Magnetization curves of an Ising model on the quartz net, with J₁, J₂, J₃ and J₄

The infinite quartz net has sites (1,0,0), (0,1,1), (1,1,2), repeated with periods (2,0,0), (0,2,0) and (0,0,3), with metric R² = 2x² + 2xy + 2y² + z². Each site has a spin σ = ±1, and H = Σ J σᵢσⱼ, counting each pair once, with couplings labelled by symmetry class.

class | R² | example | pairs per site
1 | 3 | (1,0,0) to (0,1,1) | 2
2 | 6 | (1,0,0) to (1,1,2) | 2
3 | 7 | (−1,0,0) to (0,1,1) | 2
4 | 8 | (1,0,0) to (1,2,0), ends share 1 class-1 neighbour | 2

Bound the least energy per site E₀ at each magnetization M from 0 to 1, for (J₁, J₂, J₃, J₄) = (−4, 4, 1, 2) and (4, 2, 1, 1).

With spatial averages M = ⟨σ⟩ and C = ⟨σᵢσⱼ⟩, the energy per site is E = 2J₁C₁ + 2J₂C₂ + 2J₃C₃ + 2J₄C₄. An inequality that holds in every state of a small cluster can be averaged over all the cluster's symmetry images. That makes it a linear constraint on these moments in any configuration, periodic or not. Below, a, b, c, … are the values on a cluster's sites, in order, and brackets give the classes of their pairs. Coexisting domains of two structures attain the chord between their points (M, E). Kanamori's method proves a chord to be E₀ by writing E minus the chord as a sum of nonnegative terms.

For (−4, 4, 1, 2), E = −8C₁ + 8C₂ + 2C₃ + 4C₄. A search of periodic cells suggests these structures, with moments (M, C₁, C₂, C₃, C₄):
I: σ = −1 only where 2x − 2y + 3z ≡ 0, 1, 2 mod 6 (18-site cell); (0, 1/3, −1/3, −1, −1/3); E = −26/3
II: σ = −1 only where 2x − 2y + 3z ≡ 0, 1 mod 6 (18-site cell); (1/3, 1/3, −1/3, −1/3, −1/3); E = −22/3
III: σ = +1 everywhere; (1, 1, 1, 1, 1); E = 6

On the pair a (−1,0,0), b (0,1,1) [in class 3], L₁ = ⟨(1−a)(1−b)⟩ = 1 − 2M + C₃ ≥ 0.
On the triangle a (1,0,0), b (−1,2,0), c (0,1,1) [ac, bc in class 1; ab in 4], ⟨(a+b−c)²⟩ = 3 − 4C₁ + 2C₄ ≥ 1, as the sum is odd, so L₂ = 1 − 2C₁ + C₄ ≥ 0.
On (1,0,0), (0,1,1), (1,1,2) [ab, bc in 1; ac in 2], (a−b+c)² ≥ 1 gives L₃ = 1 − 2C₁ + C₂ ≥ 0.
On (1,0,0), (1,2,0), (1,1,2) [ac, bc in 2; ab in 4], (a+b+c)² ≥ 1 gives L₄ = 1 + 2C₂ + C₄ ≥ 0.
Chord I–II is exact, as E − (4M − 26/3) = 2L₁ + (4/3)L₂ + (8/3)L₃ + (8/3)L₄ ≥ 0.
On (1,0,0), (1,1,2) [in class 2], L₅ = ⟨(1−a)(1−b)⟩ = 1 − 2M + C₂ ≥ 0.
Chord II–III is exact, as E − (20M − 14) = 2L₁ + 4L₂ + 8L₅ ≥ 0.

So in a field, with energy E − hM, M = 0 for 0 < h < 4, M = 1/3 for 4 < h < 20 and M = 1 for h > 20. A linear program at fixed M also bounds E₀, starting from the range that the one-site moment leaves each term alone (Fréchet's inequalities). The table gives its bound at the M of I and II as larger clusters are admitted, and the worst gap there, relative to the 26/3 by which I beats a random arrangement with the same M, which has E = 0.

M | 0 | 1/3 | gap
each term alone (Fréchet) | −22 | −38/3 | 154%
plus L on ≤ 3 sites | −26/3 | −22/3 | 0

For (4, 2, 1, 1), E = 8C₁ + 4C₂ + 2C₃ + 2C₄. The candidates are:
IV: σ = −1 only where z ≡ 0 mod 2 (6-site cell); (0, −1, 1, −1, 1); E = −4
V: σ = −1 only where 3x + y ≡ 1, 3 mod 6 (9-site cell); (1/9, −1/3, −1/3, −1/3, 1/3); E = −4
VI: σ = −1 only where x + y ≡ 0 mod 2 (3-site cell); (1/3, −1/3, −1/3, −1/3, 1); E = −8/3
VII: σ = −1 only where 3x + y ≡ 1 mod 6 (9-site cell); (5/9, 1/9, 1/9, 1/9, 1/3); E = 20/9
VIII: σ = −1 only at (1,0,0), (4,−1,1), (4,1,1), (4,3,1), (1,3,2), with periods (0,0,3), (6,0,0), (0,6,0) (27-site cell); (17/27, 7/27, 7/27, 7/27, 7/27); E = 112/27
III: M = 1, E = 16

On the sites of L₃, (a+b+c)² ≥ 1 gives L₆ = 1 + 2C₁ + C₂ ≥ 0.
On a (1,0,0), b (1,2,0), c (0,1,1), d (2,1,1), e (1,1,2) [ac, bd, ce, de in 1; ae, be in 2; ad, bc in 3; ab, cd in 4], ⟨(a+b+c+d+e)²⟩ = 5 + 8C₁ + 4C₂ + 4C₃ + 4C₄ ≥ 1, so L₇ = 1 + 2C₁ + C₂ + C₃ + C₄ ≥ 0.
Chord IV–V is exact, as E + 4 = 2L₆ + 2L₇ ≥ 0.
On the sites of L₇, ⟨(a+b+c+d+2e−1)²⟩ = 9 − 12M + 12C₁ + 8C₂ + 4C₃ + 4C₄ ≥ 1, so L₈ = 2 − 3M + 3C₁ + 2C₂ + C₃ + C₄ ≥ 0.
On a (1,1,−1), b (1,0,0), c (1,2,0), d (0,1,1), e (2,1,1), f (1,1,2), add these lines, whose means follow the arrows:
  −4(a + b + c + d + e + f) → −24M
  5(ab + ac + df + ef) + 4(bd + ce) → 28C₁
  3(ad + ae + bf + cf) → 12C₂
  4(be + cd) → 8C₃
  4(bc + de) → 8C₄
Over 2⁶ states the least sum is −16, so L₉ = 4 − 6M + 7C₁ + 3C₂ + 2C₃ + 2C₄ ≥ 0.
Chord V–VI is exact, as E − (6M − 14/3) = (2/3)L₆ + (2/3)L₈ + (2/3)L₉ ≥ 0.
On (1,0,0), (0,1,1) [in class 1], L₁₀ = ⟨(1−a)(1−b)⟩ = 1 − 2M + C₁ ≥ 0.
On the sites of L₇, ⟨(a+b+c+d+e−2)²⟩ = 9 − 20M + 8C₁ + 4C₂ + 4C₃ + 4C₄ ≥ 1, so L₁₁ = 2 − 5M + 2C₁ + C₂ + C₃ + C₄ ≥ 0.
Chord VI–VII is exact, as E − (22M − 10) = 2L₅ + 4L₁₀ + 2L₁₁ ≥ 0.
On a cluster of 13 sites, optimized weights (not listed), checked on all 2¹³ states, give L₁₂ = 33 − 74M + 21C₁ + 10C₂ + 10C₃ + 12C₄ ≥ 0.
Chord VII–VIII is not proved: E − (26M − 86/7) = (2/7)L₁ + (16/7)L₅ + (31/7)L₁₀ + (2/7)L₁₁ + (1/7)L₁₂ ≥ 0 falls 4/63 short, at moments (4/7, 1/7, 1/7, 1/7, 2/7) for which no structure was found.
On (1,0,0), (1,2,0) [in class 4], L₁₃ = ⟨(1−a)(1−b)⟩ = 1 − 2M + C₄ ≥ 0.
Chord VIII–III is exact, as E − (32M − 16) = 2L₁ + 4L₅ + 8L₁₀ + 2L₁₃ ≥ 0.
So M = 1/9 for 0 < h < 6, M = 1/3 for 6 < h < 22 and M = 1 for h > 32. This leaves out the structures next to an unproved chord.

The searches whose results were kept took 1 s.